Which operators carry a lower bound: two C–H σ bonds of dimethoxymethane with its C5–H13 bond stretched to 1.45 Å

Dimethoxymethane (C₃H₈O₂, SMILES COCOC, with its heavy atoms numbered from the left), with its C5–H13 bond stretched from 1.09 to 1.45 Å. Bond lengths in Å: C5–H12 1.10. We keep 4 electrons in 4 delocalized RHF/6-31G orbitals, named by their main parts, and freeze the other 38. Filled in the mean field: 1 = σ(C5–H12) + σ(C5–H13), 2 = σ(C5–H12) − σ(C5–H13). Empty: 3 = σ*(C5–H13), 4 = σ*(C5–H12).

Let a_p and b_p remove an up and a down electron from orbital p, and E_pq = a_p†a_q + b_p†b_q. Then H = Σ h_pq E_pq + ½ Σ (pq|rs) (E_pq E_rs − δ_qr E_ps) is defined by these rounded integrals, with h_pq = h_qp and (pq|rs) = (qp|rs) = (rs|pq). Any others are set to zero. That can drop small repulsion integrals, apart from their mean field, which we add to h. With that and the rounding, this H is only a model of the active space. Energies are in millihartree.
h11 = −2175, h22 = −1792, h33 = −1363, h44 = −1227, h12 = −17, h13 = −135, h14 = −142, h23 = 163, h24 = −32, h34 = −29
(11|11) = 637, (11|22) = 442, (11|33) = 433, (11|44) = 594, (22|22) = 503, (22|33) = 515, (22|44) = 413, (33|33) = 572, (33|44) = 393, (44|44) = 626
(12|12) = 82, (13|13) = 47, (14|14) = 123, (23|23) = 138, (24|24) = 50, (34|34) = 23
(11|12) = 64, (11|13) = 57, (11|14) = 30, (11|23) = −86, (11|24) = −13, (11|34) = 34, (22|12) = −47, (22|13) = 19, (22|14) = 50, (22|23) = −2, (22|24) = 26, (22|34) = −14, (33|12) = −73, (33|13) = 29, (33|14) = 78, (33|23) = 19, (33|24) = 30, (33|34) = −14, (44|12) = 90, (44|13) = 37, (44|14) = −4, (44|23) = −106, (44|24) = −9, (44|34) = 21
(12|13) = −12, (12|14) = −33, (12|23) = −40, (12|24) = −12, (12|34) = 8, (13|14) = 36, (13|23) = −52, (13|24) = 8, (13|34) = 13, (14|23) = −22, (14|24) = 60, (14|34) = −11, (23|24) = −25, (23|34) = −2, (24|34) = −24

E₀ is the lowest energy of this finite-basis H for 4 electrons with total spin 0. ⟨H⟩ is linear in the moments γ_pq = ⟨E_pq⟩ and Γ(pq|rs) = ⟨E_pq E_rs⟩ − δ_qr γ_ps, the spin-free one- and two-electron reduced density matrices (RDMs). As H is real, we can take the state to be real, with γ_pq = γ_qp and Γ(pq|rs) = Γ(rs|pq) = Γ(qp|sr). Minimizing ⟨H⟩ over all values of the moments that meet a chosen set of necessary conditions is a semidefinite program, and gives a lower bound (the variational 2-RDM method, or bootstrap).

Our operators are the excitations E_pq, the triplet excitations M_pq = √6 b_p†a_q, the singlet pairs S_pq = b_q a_p + b_p a_q, the triplet pairs T_pq = √6 a_q a_p, the hole pairs S† and T†, and c_p = √2 a_p and c†. The square roots only clear fractions. Averaging a state over all directions of its spin leaves γ and Γ unchanged, so we always do so, for trial states too. Then γ and Γ determine the averages of our operators' products, through ⟨a_p†a_q⟩ = γ_pq/2, ⟨a_p†b_r†b_s a_q⟩ = [2Γ(pq|rs) + Γ(ps|rq)]/6 and ⟨a_p†a_r†a_s a_q⟩ = [Γ(pq|rs) − Γ(ps|rq)]/6, and the same with a and b exchanged.

The N-representability conditions that we impose are:
- Sum rules, two for the number of electrons and one for the total spin: Σ γ_pp = 4, Σ_r Γ(pq|rr) = 3γ_pq and Σ_r Γ(pr|rq) = 0.
- The square O†O has ⟨O†O⟩ ≥ 0 for every real combination O of the operators in a chosen basis, so that their moment matrix ⟨A†B⟩ is positive semidefinite. It has a block for each type of operator, and the constant 1 counts as type E. Complete blocks give the P (S, T), Q (S†, T†) and G (E, M) conditions.

For a cubic operator O, the three-body terms cancel in the anticommutator {O†, O} = O†O + OO†, which we take as its square. So ⟨{O†, O}⟩ ≥ 0 is one more condition on the same moments (Erdahl). Cubic operators in the basis get blocks of their own, with entries ⟨{A†, B}⟩. The blocks Ec and Ma hold the products E_pq c_r (spin 1/2) and M_pq a_r (spin 3/2), and if complete they give the T2 condition. Sc and Ta hold S_pq c_r (spin 1/2) and T_pq a_r (spin 3/2), and give T1. Not all are independent, as S_pq c_r + S_qr c_p + S_rp c_q = 0.

This H is small enough to diagonalize, so we do that first. To make a trial state, we take the main kets of the exact lowest state, and optimize and round their amplitudes. This trial state, which we don't normalize, gives an upper bound. In its kets, pq creates the singlet pair a_p†b_q† + a_q†b_p†, and pp creates a_p†b_p†.
ψ = 1000|11 22⟩ − 140|11 33⟩ − 67|22 44⟩ − 47|12 33⟩ + 39|12 44⟩ − 30|11 44⟩ − 29|22 33⟩ − 23|22 34⟩ + 20|11 34⟩ + 15|33 44⟩ + 9|14 23⟩ + 2|13 44⟩ + 2|14 33⟩ − 2|24 33⟩
Its energy is U ≈ −5233.507, and its correlation energy, counted from its first ket, is 44. The orbitals hold 1.98, 1.95, 0.05 and 0.02 electrons. By the gap we mean U minus the lower bound, and by a gain or loss a rise or fall of the lower bound. We also use E₀ to judge our progress and decide when to stop.

With every linear and quadratic operator in the basis the gap is 1.039, and we keep those throughout. We start with all 116 cubic operators as well. The bound is then −5233.523, and the gap is 0.016. The question is which of our operators the bound needs, if we let the gap grow to a limit of about 0.64. Choices are made before rounding, and ties or very near ties are broken arbitrarily. Gains, losses and computed bounds follow from the rounded gaps, so a very small gain or loss shows as zero. Moments, matrix entries, weights and other diagnostics are each rounded from unrounded values, so they can disagree in the last digits, or show as zero when small. Numbers are computed in floating point unless they are called proved. Proved bounds are rounded outwards, and the windows between them come from the printed numbers, as do percentages. By the minimizer we mean the optimal moments, taken near their analytic centre if they aren't unique.

block | operators | gap without it | gap with no other cubic block
Ec | 64 | 0.054 | 0.016
Ma | 24 | 0.016 | 0.054
Sc | 24 | 0.016 | 0.054
Ta | 4 | 0.016 | 1.039

To make the search smaller, we first try removing each whole block, largest first, and do so unless the total loss would be too great. That removes blocks Ec, Sc and Ta, which leaves a gap of 0.054. We then try removing each operator in turn, and drop M11a2, M21a2, M23a4, M33a4 and M43a4, which add little. That leaves a gap of 0.054. From here we remove one operator at a time. Removing an operator is like adding an infinite ε to its diagonal entry in the moment matrix. As ε grows, the bound falls at the rate Z, the operator's diagonal entry in the certificate's Gram matrix. But Z shrinks as other operators take over, at first over the range r = −Z/(dZ/dε). So Zr is a rough guide to the loss. It is usually too low, and far too low if the others can't take over fully. One extra solve gives Z and r for every operator, from the interior-point solver's Hessian on the central path at a barrier weight of gap/200. The first time, we try every removal by solving again. After that we try the four with the least Zr, five at random, and those that lost least when last tried. We take the one that loses least, and the tables show it with a random sample of the others that we tried.

Next we remove M21a4, which leaves a gap of 0.056.

With 18 operators left, the gap is 0.056. We try 12 removals, and show 7.
operator | Z | r | Zr | loss
M13a4 | 0.053 | 0.071 | 0.004 | 0.008
M22a3 | 74 | 0.000034 | 0.003 | 0.023
M32a3 | 89 | 0.000039 | 0.003 | 0.066
M41a3 | 13 | 0.00032 | 0.004 | 0.007
M41a4 | 84 | 0.000022 | 0.002 | 0.003
M42a3 | 40 | 0.000050 | 0.002 | 0.018
M42a4 | 162 | 0.000078 | 0.013 | 0.007
We remove M41a4. That makes M22a3 matter more: its loss rises from 0.023 to 0.117.

With 17 operators left, the gap is 0.059. We try 14 removals, and show 6.
operator | Z | r | Zr | loss
M11a3 | 85 | 0.000037 | 0.003 | 0.012
M11a4 | 130 | 0.000055 | 0.007 | 0.008
M22a3 | 150 | 0.00029 | 0.044 | 0.117
M22a4 | 110 | 0.00011 | 0.012 | 0.005
M32a4 | 0.66 | 0.0029 | 0.002 | 0.002
M42a4 | 151 | 0.000068 | 0.010 | 0.011
We remove M32a4. That makes M21a3 matter more: its loss rises from 0.031 to 0.043.

With 16 operators left, the gap is 0.061. We try 10 removals, and show 8.
operator | Z | r | Zr | loss
M11a3 | 60 | 0.000043 | 0.003 | 0.014
M11a4 | 138 | 0.00010 | 0.014 | 0.008
M12a4 | 9.4 | 0.00063 | 0.006 | 0.015
M13a4 | 0.050 | 0.31 | 0.016 | 0.011
M22a4 | 79 | 0.00010 | 0.008 | 0.006
M31a4 | 10 | 0.00034 | 0.003 | 0.019
M32a3 | 59 | 0.000071 | 0.004 | 0.070
M42a3 | 41 | 0.00010 | 0.004 | 0.018
We remove M22a4.
The new minimizer has Γ(13|41) = 0.00900 (0.00875 in ψ; coefficient 72 in ⟨H⟩, counting every term with this moment). For A = M11a4, B = M22a4, C = M11a3 and D = M22a3,
⟨{A†, A}⟩ = 3γ11 − 3Γ(11|11) − Γ(11|44) − 2Γ(14|41) = 0.021744
⟨{A†, B}⟩ = −Γ(11|22) − 2Γ(12|21) = −0.021649, ⟨{B†, B}⟩ = 3γ22 − 3Γ(22|22) − Γ(22|44) − 2Γ(24|42) = 0.02269
⟨{A†, C}⟩ = −Γ(11|34) − 2Γ(13|41) = −0.005025, ⟨{B†, C}⟩ = 0, ⟨{C†, C}⟩ = 3γ11 − 3Γ(11|11) − Γ(11|33) − 2Γ(13|31) = 0.02281
⟨{A†, D}⟩ = 0, ⟨{B†, D}⟩ = −Γ(22|34) − 2Γ(23|42) = 0.004882, ⟨{C†, D}⟩ = −Γ(11|22) − 2Γ(12|21) = −0.02165, ⟨{D†, D}⟩ = 3γ22 − 3Γ(22|22) − Γ(22|33) − 2Γ(23|32) = 0.02172
So O = A + 0.84B + 0.74C + 0.54D has ⟨{O†, O}⟩ = −0.00010, against 0.000034 in ψ.

With 15 operators left, the gap is 0.067. We try 11 removals, and show 7.
operator | Z | r | Zr | loss
M11a4 | 45 | 0.000067 | 0.003 | 0.007
M12a3 | 47 | 0.00016 | 0.008 | 0.031
M12a4 | 6.8 | 0.0010 | 0.007 | 0.016
M21a3 | 13 | 0.00045 | 0.006 | 0.042
M31a3 | 148 | 0.0019 | 0.28 | 0.069
M42a3 | 57 | 0.00016 | 0.009 | 0.031
M42a4 | 211 | 0.00041 | 0.087 | 0.043
We remove M11a4. That makes M21a3 matter more: its loss rises from 0.042 to 0.087.

With 14 operators left, the gap is 0.074. We try 9 removals, and show 8.
operator | Z | r | Zr | loss
M11a3 | 42 | 0.00013 | 0.005 | 0.027
M12a3 | 38 | 0.00025 | 0.010 | 0.044
M12a4 | 2.3 | 0.0079 | 0.018 | 0.054
M21a3 | 23 | 0.0017 | 0.039 | 0.087
M31a2 | 0.081 | 0.25 | 0.020 | 0.035
M41a2 | 0.014 | 0.92 | 0.013 | 0.027
M41a3 | 16 | 0.0027 | 0.043 | 0.081
M42a3 | 74 | 0.00033 | 0.024 | 0.054
We remove M41a2. That makes M42a3 matter more: its loss rises from 0.054 to 0.139.

With 13 operators left, the gap is 0.101. We try 8 removals.
operator | Z | r | Zr | loss
M11a3 | 40 | 0.00072 | 0.029 | 0.074
M12a3 | 5.0 | 0.0013 | 0.007 | 0.022
M12a4 | 0.55 | 0.024 | 0.013 | 0.050
M13a4 | 0.081 | 2.1 | 0.17 | 0.213
M31a2 | 0.061 | 0.45 | 0.027 | 0.068
M31a3 | 156 | 0.0058 | 0.90 | 0.174
M42a3 | 114 | 0.0013 | 0.15 | 0.139
M42a4 | 179 | 0.0011 | 0.20 | 0.060
We remove M12a3. That makes M42a3 matter more: its loss rises from 0.139 to 0.189.

With 12 operators left, the gap is 0.123. We try 8 removals, and show 5.
operator | Z | r | Zr | loss
M11a3 | 41 | 0.00068 | 0.028 | 0.139
M12a4 | 0.31 | 0.037 | 0.011 | 0.043
M21a3 | 18 | 0.0034 | 0.061 | 0.128
M32a3 | 94 | 0.0018 | 0.17 | 0.171
M42a4 | 175 | 0.0021 | 0.37 | 0.095
We remove M12a4. That makes M11a3 matter more: its loss rises from 0.139 to 0.243.

With 11 operators left, the gap is 0.166. We try 7 removals.
operator | Z | r | Zr | loss
M21a3 | 15 | 0.015 | 0.23 | 0.211
M22a3 | 191 | 0.0079 | 1.5 | 0.268
M31a2 | 0.051 | 0.87 | 0.044 | 0.080
M31a3 | 134 | 0.0032 | 0.43 | 0.187
M31a4 | 24 | 0.0053 | 0.13 | 0.294
M32a3 | 95 | 0.0021 | 0.20 | 0.136
M42a4 | 164 | 0.0011 | 0.18 | 0.100
We remove M31a2.
The new minimizer has Γ(12|22) = −0.00223 (−0.00201 in ψ; coefficient −94 in ⟨H⟩). For A = M22a3, B = M11a3, C = M21a3 and D = M31a2,
⟨{A†, A}⟩ = 3γ22 − 3Γ(22|22) − Γ(22|33) − 2Γ(23|32) = 0.02163
⟨{A†, B}⟩ = −Γ(11|22) − 2Γ(12|21) = −0.02184, ⟨{B†, B}⟩ = 3γ11 − 3Γ(11|11) − Γ(11|33) − 2Γ(13|31) = 0.0232
⟨{A†, C}⟩ = −3Γ(12|22) + Γ(12|33) − Γ(13|32) = 0.05394, ⟨{B†, C}⟩ = 3γ12 − 3Γ(11|12) − 2Γ(12|33) − Γ(13|32) = −0.05133, ⟨{C†, C}⟩ = 3γ22 − 2Γ(11|22) + Γ(11|33) − Γ(12|21) − Γ(13|31) − 2Γ(22|33) − Γ(23|32) = 0.1444
⟨{A†, D}⟩ = 3Γ(13|23) = 0.2759, ⟨{B†, D}⟩ = −3Γ(13|23) = −0.276, ⟨{C†, D}⟩ = −3Γ(23|23) = 0.818, ⟨{D†, D}⟩ = 3γ33 + Γ(11|22) − 2Γ(11|33) − Γ(12|21) − Γ(13|31) − 2Γ(22|33) − Γ(23|32) = 5.79
So O = A + 0.5B − 0.3C + 0.02D has ⟨{O†, O}⟩ = −0.00036, against 0.00010 in ψ.

Next we remove these, with the gap after each: M42a4 → 0.318; M42a3 → 0.426; M13a4 → 0.481.

With 7 operators left, the gap is 0.481. We try 6 removals.
operator | Z | r | Zr | loss
M11a3 | 24 | 0.0031 | 0.074 | 0.066
M21a3 | 2.2 | 0.021 | 0.046 | 0.087
M31a3 | 42 | 0.0037 | 0.16 | 0.076
M31a4 | 26 | 0.015 | 0.39 | 0.241
M32a3 | 122 | 0.023 | 2.8 | 0.413
M41a3 | 2.3 | 0.13 | 0.30 | 0.299
We remove M11a3.
The new minimizer has this moment matrix. For A = M22a3, B = M11a3 and C = M21a3,
⟨{A†, A}⟩ = 3γ22 − 3Γ(22|22) − Γ(22|33) − 2Γ(23|32) = 0.0194
⟨{A†, B}⟩ = −Γ(11|22) − 2Γ(12|21) = −0.0207, ⟨{B†, B}⟩ = 3γ11 − 3Γ(11|11) − Γ(11|33) − 2Γ(13|31) = 0.0219
⟨{A†, C}⟩ = −3Γ(12|22) + Γ(12|33) − Γ(13|32) = 0.0522, ⟨{B†, C}⟩ = 3γ12 − 3Γ(11|12) − 2Γ(12|33) − Γ(13|32) = −0.0491, ⟨{C†, C}⟩ = 3γ22 − 2Γ(11|22) + Γ(11|33) − Γ(12|21) − Γ(13|31) − 2Γ(22|33) − Γ(23|32) = 0.142
So O = A + 0.5B − 0.2C has ⟨{O†, O}⟩ = −0.0012, against 0.00037 in ψ.

With 6 operators left, the gap is 0.547. We try 6 removals.
operator | Z | r | Zr | loss
M21a3 | 1.4 | 0.011 | 0.015 | 0.028
M22a3 | 13 | 0.0020 | 0.026 | 0.040
M31a3 | 35 | 0.0029 | 0.10 | 0.060
M31a4 | 28 | 0.014 | 0.39 | 0.255
M32a3 | 122 | 0.018 | 2.2 | 0.422
M41a3 | 2.3 | 0.11 | 0.25 | 0.287
We remove M21a3.
The new minimizer has Γ(12|23) = 0.0015 (−0.0001 in ψ; coefficient −80 in ⟨H⟩) and Γ(11|23) = −0.0032 (0.0002 in ψ; coefficient −172 in ⟨H⟩). For A = M22a3, B = M31a3, C = M21a3 and D = M31a4,
⟨{A†, A}⟩ = 3γ22 − 3Γ(22|22) − Γ(22|33) − 2Γ(23|32) = 0.0186
⟨{A†, B}⟩ = −2Γ(12|23) − Γ(13|22) = −0.0014, ⟨{B†, B}⟩ = 3γ33 − Γ(11|33) − 2Γ(13|31) − 3Γ(33|33) = 0.0064
⟨{A†, C}⟩ = −3Γ(12|22) + Γ(12|33) − Γ(13|32) = 0.0522, ⟨{B†, C}⟩ = 3γ23 − 2Γ(11|23) − Γ(12|31) − 3Γ(23|33) = −0.0002, ⟨{C†, C}⟩ = 3γ22 − 2Γ(11|22) + Γ(11|33) − Γ(12|21) − Γ(13|31) − 2Γ(22|33) − Γ(23|32) = 0.1429
⟨{A†, D}⟩ = 0, ⟨{B†, D}⟩ = Γ(11|34) − Γ(13|41) − 3Γ(33|34) = −0.0127, ⟨{C†, D}⟩ = −3Γ(23|43) = 0.0007, ⟨{D†, D}⟩ = 3γ33 − 2Γ(11|33) + Γ(11|44) − Γ(13|31) − Γ(14|41) − 2Γ(33|44) − Γ(34|43) = 0.030
So O = A + 0.6B − 0.4C + 0.2D has ⟨{O†, O}⟩ = −0.0015, against 0.0029 in ψ.

With 5 operators left, the gap is 0.575. We try 5 removals.
operator | Z | r | Zr | loss
M22a3 | 0.94 | 0.020 | 0.019 | 0.037
M31a3 | 33 | 0.0025 | 0.083 | 0.036
M31a4 | 28 | 0.015 | 0.42 | 0.286
M32a3 | 120 | 0.015 | 1.8 | 0.408
M41a3 | 2.4 | 0.11 | 0.26 | 0.264
We remove M31a3. That makes M41a3 matter more: its loss rises from 0.264 to 0.377.
The new minimizer has Γ(13|31) = −0.0417 (−0.0430 in ψ; coefficient 47 in ⟨H⟩) and Γ(33|33) = 0.0494 (0.0485 in ψ). For A = M31a3, B = M31a4 and C = M41a3,
⟨{A†, A}⟩ = 3γ33 − Γ(11|33) − 2Γ(13|31) − 3Γ(33|33) = 0.0052
⟨{A†, B}⟩ = Γ(11|34) − Γ(13|41) − 3Γ(33|34) = −0.0136, ⟨{B†, B}⟩ = 3γ33 − 2Γ(11|33) + Γ(11|44) − Γ(13|31) − Γ(14|41) − 2Γ(33|44) − Γ(34|43) = 0.030
⟨{A†, C}⟩ = 3γ34 − 2Γ(11|34) − Γ(13|41) − 3Γ(33|34) = 0.020, ⟨{B†, C}⟩ = −3Γ(34|34) = −0.020, ⟨{C†, C}⟩ = 3γ44 + Γ(11|33) − 2Γ(11|44) − Γ(13|31) − Γ(14|41) − 2Γ(33|44) − Γ(34|43) = 0.16
So O = A + 0.4B − 0.1C has ⟨{O†, O}⟩ = −0.0017, against 0.00056 in ψ.

We stop at four operators, the fewest that we set out to keep. The cheapest further removal, of M22a3, would leave a gap of 0.639. We end with these 4 cubic operators, for which the bound is −5234.118 and the gap is 0.611:
Block Ma: M22a3, M31a4, M32a3, M41a3

Losses don't add. Two operators that can stand in for each other lose more together than the sum, and two that need each other lose less. We try all 6 pairs that share an orbital or a block. These are the three that lose most relative to the sum and the two that lose least:
A | B | without A | without B | without both
M22a3 | M31a4 | 0.028 | 0.428 | 0.428
M22a3 | M32a3 | 0.028 | 0.428 | 0.428
M22a3 | M41a3 | 0.028 | 0.377 | 0.389
M31a4 | M32a3 | 0.428 | 0.428 | 0.428
M32a3 | M41a3 | 0.428 | 0.377 | 0.428

For comparison, a greedy search upwards from no cubic operators picks these, with the gap after each: M32a4, M41a4 and M42a3 → 0.613; M41a3 → 0.543.

The dual solution is a certificate: it writes ⟨H⟩ as the bound plus nonnegative terms, such as weighted squares. A term's slack is its value in ψ, so the slacks add up to the gap and show where the bound, or ψ, falls short. In a tight certificate, an operator's square can therefore have a large weight only if the operator nearly annihilates ψ. A certificate's split into squares isn't unique, so squares that we quote in different places can come from different splits.

The sum-of-squares certificate for the conditions that we chose, rounded to rational numbers and verified in exact arithmetic, proves E₀ ≥ −5234.119. These are some of its main squares:
weight | operator | slack
357 | E14 + 0.46 E24 + 0.23 E13 − 0.28 + … | 0.07
241 | E23 + 0.35 E33 + 0.3 E22 − 0.59 + … | 0.10
109 | E33 + 0.79 E22 − 0.74 E12 − 1.59 + … | 0.10
88 | S33 + 0.2 S44 + 0.15 S22 − 0.08 S12 + … | 0.02
50 | M14 + 0.6 M24 + 0.36 M13 − 0.16 M23 + … | 0.01
122 | M32a3 + 0.45 M31a4 + 0.14 M41a3 − 0.07 M22a3 | 0.07
To see why S33 and S22 go together, note that S33|11 33⟩ = S22|11 22⟩. These kets have amplitudes −140 and 1000 in ψ, so they cancel in S33 + 0.14 S22. Its square averages to 0.021 in ψ, against 0.10 for S33 alone.
Since M14 takes an electron from the nearly empty σ*(C5–H12), it nearly annihilates ψ, and its square averages to only 0.039 there.
Since M31a4 takes an electron from the nearly empty σ*(C5–H12), and its adjoint puts an electron into the nearly full orbital 1, both nearly annihilate ψ, and its square averages to only 0.032 there.

With the trial state, we have proved −5234.119 ≤ E₀ ≤ −5233.507, a window of 0.612, or 1.4% of ψ's correlation energy. Our earlier diagonalization gave E₀ ≈ −5233.523, so the lower bound is off by 0.596 and the upper by 0.016.